A ladder of bounds on the lowest ¹A₁, ³B₂ and ¹B₂ levels of Be₂H⁷⁺ (equilateral triangle, R = 0.8 bohr)

Two electrons move in the continuum around fixed nuclei: Be(1), Be(2) and H form an equilateral triangle of side R, where R = 0.8. In atomic units Ĥ = h₁ + h₂ + 1/r₁₂, with h = −∇²/2 − 4/r_Be(1) − 4/r_Be(2) − 1/r_H. Energies omit the nuclear repulsion, 2·4/0.8 + 16/0.8 = 30. The point group is C2v, with Be(1) at (0, 0.40, −0.08), Be(2) at (0, −0.40, −0.08) and H at (0, 0, 0.62). In each of the sectors ¹A₁ (totally symmetric), ³B₂ (transforming like y) and ¹B₂, the levels are E₀ ≤ E₁ ≤ …, with each multiplet counted once. Enclose E₀.

Bounds are rounded outwards (lower ones and ρ down, upper ones up). Percentage gaps come from the printed numbers.

The simplest bound unites the centres. With the hydrogen-like g_A = −∇²/2 − 9/r_A, h = (4/9)g_Be(1) + (4/9)g_Be(2) + (1/9)g_H, so dropping the repulsion and filling each g's shells gives at least −81 for singlets (1s²) and −50.625 for triplets (1s 2s). The states of h below −3.4 are counted by the eigenvalues above 1 of its Birman–Schwinger kernel. Expanding that in 1518 Sturmians, with a bound on the rest, shows that eigenvalue number 14 is at most 0.946, so there are only 13: 6×a₁ + 3×b₂ + 3×b₁ + a₂. Gaussian orbitals |i⟩ approximate those, and 4×a₁ + 2×b₂ + a₂ + 2×b₁ more allow for correlation. Bounds on their residuals prove h ≥ Σ eᵢ|i⟩⟨i| − 3.4(1 − P), where P projects on all 22. These are the main ones used below, with their radius about the centre of charge, their mean inverse distance from each kind of centre (which shows where they sit) and their e:

orbital | √⟨r²⟩ | ⟨1/r_Be(1)⟩ | ⟨1/r_H⟩ | e
1a₁ | 0.504 | 2.68 | 1.37 | −15.475
1b₂ | 0.597 | 2.83 | 1.21 | −12.440
2a₁ | 0.834 | 1.34 | 1.95 | −7.730
3a₁ | 1.2 | 1.09 | 0.87 | −5.860
2b₂ | 1.4 | 1.03 | 0.94 | −4.835
3b₂ | 1.3 | 1.00 | 0.80 | −4.536

¹A₁ has 10·11/2 (a₁⊗a₁) + 5·6/2 (b₂⊗b₂) + 5·6/2 (b₁⊗b₁) + 2·3/2 (a₂⊗a₂) = 88 configurations. ³B₂ has 10·5 (a₁⊗b₂) + 5·2 (b₁⊗a₂) = 60 configurations. ¹B₂ has 10·5 (a₁⊗b₂) + 5·2 (b₁⊗a₂) = 60 configurations. Without repulsion a configuration has its bare energy, the sum of its e. A state with an electron outside P is only known to lie above −15.475 − 3.4 = −18.875, a ceiling on every bound from these orbitals. Bazley's projection restores part of the repulsion: by Cauchy–Schwarz, 1/r₁₂ is at least the operator that is (Q r₁₂ Q)⁻¹ on a set Q of configurations and 0 elsewhere, so that replacement lowers every level.

Alone in Q, a configuration is lifted by 1/⟨r₁₂⟩, which is less than its true ⟨1/r₁₂⟩, while the others stay at their bare energies. The lowest few are:

sector | configuration | bare | ⟨r₁₂⟩ | bare + 1/⟨r₁₂⟩ | ⟨1/r₁₂⟩
¹A₁ | (1a₁)² | −15.475 − 15.475 = −30.950 | 0.6447 | −29.40 | 2.07
¹A₁ | (1b₂)² | −12.440 − 12.440 = −24.880 | 0.7480 | −23.54 | 1.97
¹A₁ | 1a₁ 2a₁ | −15.475 − 7.730 = −23.205 | 0.8618 | −22.04 | 1.49
¹A₁ | 1a₁ 3a₁ | −15.475 − 5.860 = −21.335 | 1.218 | −20.51 | 1.11
³B₂ | 1a₁ 1b₂ | −15.475 − 12.440 = −27.915 | 0.8947 | −26.80 | 1.25
³B₂ | 1a₁ 2b₂ | −15.475 − 4.835 = −20.310 | 1.374 | −19.58 | 0.870
³B₂ | 1b₂ 2a₁ | −12.440 − 7.730 = −20.170 | 0.9786 | −19.15 | 1.19
³B₂ | 1a₁ 3b₂ | −15.475 − 4.536 = −20.011 | 1.321 | −19.25 | 0.906
¹B₂ | 1a₁ 1b₂ | −15.475 − 12.440 = −27.915 | 0.5118 | −25.96 | 2.65
¹B₂ | 1a₁ 2b₂ | −15.475 − 4.835 = −20.310 | 1.365 | −19.58 | 0.975
¹B₂ | 1b₂ 2a₁ | −12.440 − 7.730 = −20.170 | 0.9620 | −19.13 | 1.32
¹B₂ | 1a₁ 3b₂ | −15.475 − 4.536 = −20.011 | 1.312 | −19.25 | 0.983

With Q made of all configurations of the lowest orbitals (15 s in all), each sector's first two levels are bounded as follows:

orbitals | size of Q in ¹A₁ | E₀ ≥ | E₁ ≥ | size of Q in ³B₂ | E₀ ≥ | E₁ ≥ | size of Q in ¹B₂ | E₀ ≥ | E₁ ≥
1 | 1 | −29.399 | −24.880 | 0 | −27.915 | −20.310 | 0 | −27.915 | −20.310
2 | 2 | −29.303 | −23.402 | 1 | −26.798 | −20.310 | 1 | −25.962 | −20.310
3 | 4 | −29.293 | −23.400 | 2 | −26.798 | −20.310 | 2 | −25.956 | −20.310
4 | 5 | −29.286 | −23.399 | 2 | −26.798 | −20.310 | 2 | −25.956 | −20.310
6 | 12 | −29.248 | −23.358 | 4 | −26.766 | −20.310 | 4 | −25.919 | −20.310
9 | 18 | −29.240 | −23.323 | 13 | −26.757 | −19.571 | 13 | −25.866 | −19.555
13 | 34 | −29.234 | −23.322 | 21 | −26.757 | −19.570 | 21 | −25.864 | −19.555
17 | 55 | −29.169 | −23.230 | 38 | −26.718 | −19.538 | 38 | −25.782 | −19.522
22 | 88 | −29.120 | −23.139 | 60 | −26.697 | −19.507 | 60 | −25.643 | −19.480

For a normalized ψ of K symmetrized correlated Gaussians, λ = ⟨Ĥ⟩ is an upper bound and r = (Ĥ − λ)ψ is the residual. If λ < ρ ≤ E₁, then (Ĥ − E₀)(Ĥ − ρ) ≥ 0, which gives Temple's E₀ ≥ λ − ‖r‖²/(ρ − λ). Even with half its kinetic energy, h is certified to stay above −24. So with T the electrons' kinetic energy and any s > 0, Ĥ + c ≥ (T + s)/2 for c = 48 + s/2. Dividing the product by Ĥ + c discounts the residual's short wavelengths, and gives the weighted bound E₀ ≥ λ − μ(ρ + c)/(ρ − λ) for a certified μ ≥ 2⟨r|(T + s)⁻¹|r⟩. Both norms are rounded up far enough to cover the rounding of λ.

¹A₁ has ρ = −23.139, s = 10 and c = 53:

K | λ | ‖r‖² | μ | Temple's bound | weighted bound | seconds
4 | −28.873 | 84.3 | 0.300 | −43.6 | −30.436 | 0.1
8 | −28.968 | 44.1 | 0.0892 | −36.54 | −29.425 | 0.3
16 | −29.0041 | 28.0 | 0.0173 | −33.78 | −29.0922 | 0.6
32 | −29.0103 | 11.3 | 0.00222 | −30.94 | −29.0216 | 1.9
64 | −29.01112 | 4.15 | 0.000244 | −29.718 | −29.01237 | 5.4
128 | −29.011208 | 1.85 | 2.64×10⁻⁵ | −29.327 | −29.011343 | 16
256 | −29.0112162 | 1.08 | 3.61×10⁻⁶ | −29.196 | −29.0112346 | 59

In the last row ρ − λ = 5.8722162, so the weighted bound subtracts 3.61×10⁻⁶·29.861/5.8722162 ≤ 0.0000184.

³B₂ has ρ = −19.507, s = 10 and c = 53:

K | λ | ‖r‖² | μ | Temple's bound | weighted bound | seconds
4 | −26.563 | 89.6 | 0.208 | −39.3 | −27.551 | 0.2
8 | −26.647 | 42.8 | 0.0503 | −32.65 | −26.883 | 0.5
16 | −26.6678 | 27.4 | 0.00937 | −30.50 | −26.7117 | 1.0
32 | −26.67138 | 11.8 | 0.00118 | −28.32 | −26.67690 | 2.5
64 | −26.671795 | 4.38 | 0.000113 | −27.284 | −26.672324 | 6.9
128 | −26.6718343 | 1.86 | 1.30×10⁻⁵ | −26.932 | −26.6718951 | 19
256 | −26.6718379 | 1.04 | 2.44×10⁻⁶ | −26.817 | −26.6718494 | 81

In the last row ρ − λ = 7.1648379, so the weighted bound subtracts 2.44×10⁻⁶·33.493/7.1648379 ≤ 0.0000115.

¹B₂ has ρ = −19.48, s = 10 and c = 53:

K | λ | ‖r‖² | μ | Temple's bound | weighted bound | seconds
4 | −25.259 | 73.0 | 0.225 | −37.9 | −26.565 | 0.3
8 | −25.360 | 40.7 | 0.0748 | −32.29 | −25.787 | 0.6
16 | −25.3912 | 26.0 | 0.0158 | −29.79 | −25.4808 | 1.2
32 | −25.3973 | 11.3 | 0.00238 | −27.31 | −25.4108 | 2.8
64 | −25.39814 | 5.17 | 0.000231 | −26.272 | −25.39945 | 7.6
128 | −25.398220 | 2.10 | 2.59×10⁻⁵ | −25.754 | −25.398367 | 22
256 | −25.3982279 | 1.06 | 4.56×10⁻⁶ | −25.578 | −25.3982538 | 81

In the last row ρ − λ = 5.9182279, so the weighted bound subtracts 4.56×10⁻⁶·33.52/5.9182279 ≤ 0.0000259.

Here are the lower bounds together. In brackets is each one's gap to the best upper bound, relative to the ionization energy (the ion's ground energy, from a separate trial function, less this level's upper bound: −15.472 + 29.011 = 13.539 for ¹A₁, −15.472 + 26.671 = 11.199 for ³B₂, −15.472 + 25.398 = 9.926 for ¹B₂).

method | ¹A₁ | ³B₂ | ¹B₂
united centres | −81 (384%) | −50.625 (214%) | −81 (560%)
bare | −30.950 (14%) | −27.915 (11%) | −27.915 (25%)
Bazley, one configuration | −29.399 (2.9%) | −26.798 (1.1%) | −25.962 (5.7%)
Bazley, 22 orbitals | −29.120 (0.80%) | −26.697 (0.22%) | −25.643 (2.5%)
Temple | −29.196 (1.4%) | −26.817 (1.3%) | −25.578 (1.8%)
weighted | −29.0112346 (0.00014%) | −26.6718494 (0.00010%) | −25.3982538 (0.00026%)
E₀ ∈ | [−29.0112346, −29.0112162] | [−26.6718494, −26.6718379] | [−25.3982538, −25.3982279]

³B₂ − ¹A₁ is in [2.3393668, 2.3393967], and the first row whose bound on ³B₂ proves that order is "bare". ¹B₂ − ¹A₁ is in [3.6129624, 3.6130067], and the first row whose bound on ¹B₂ proves that order is "bare". Adding 30 for the centres puts ¹A₁ above 0.988, at least 16.988 above separated ground-state Be³⁺ + Be³⁺ + H⁺ (−8 − 8 = −16). Adding 30 for the centres puts ³B₂ above 3.328, at least 19.328 above separated ground-state Be³⁺ + Be³⁺ + H⁺. The lowest triplet is ³B₂, as the same methods give ³A₁ ≥ −22.064, ³B₁ ≥ −21.474 and ³A₂ ≥ −19.113. The last trial functions have these means, which are not bounds (Σ runs over the electrons, and equivalent centres are averaged):

state | kinetic energy | r₁₂ | 1/r₁₂ | Σ1/r_Be(1) | Σ1/r_H
¹A₁ | 14.076 | 0.711 | 1.811 | 5.271 | 2.728
³B₂ | 18.439 | 0.915 | 1.221 | 5.471 | 2.563
¹B₂ | 16.723 | 0.566 | 2.374 | 5.239 | 2.584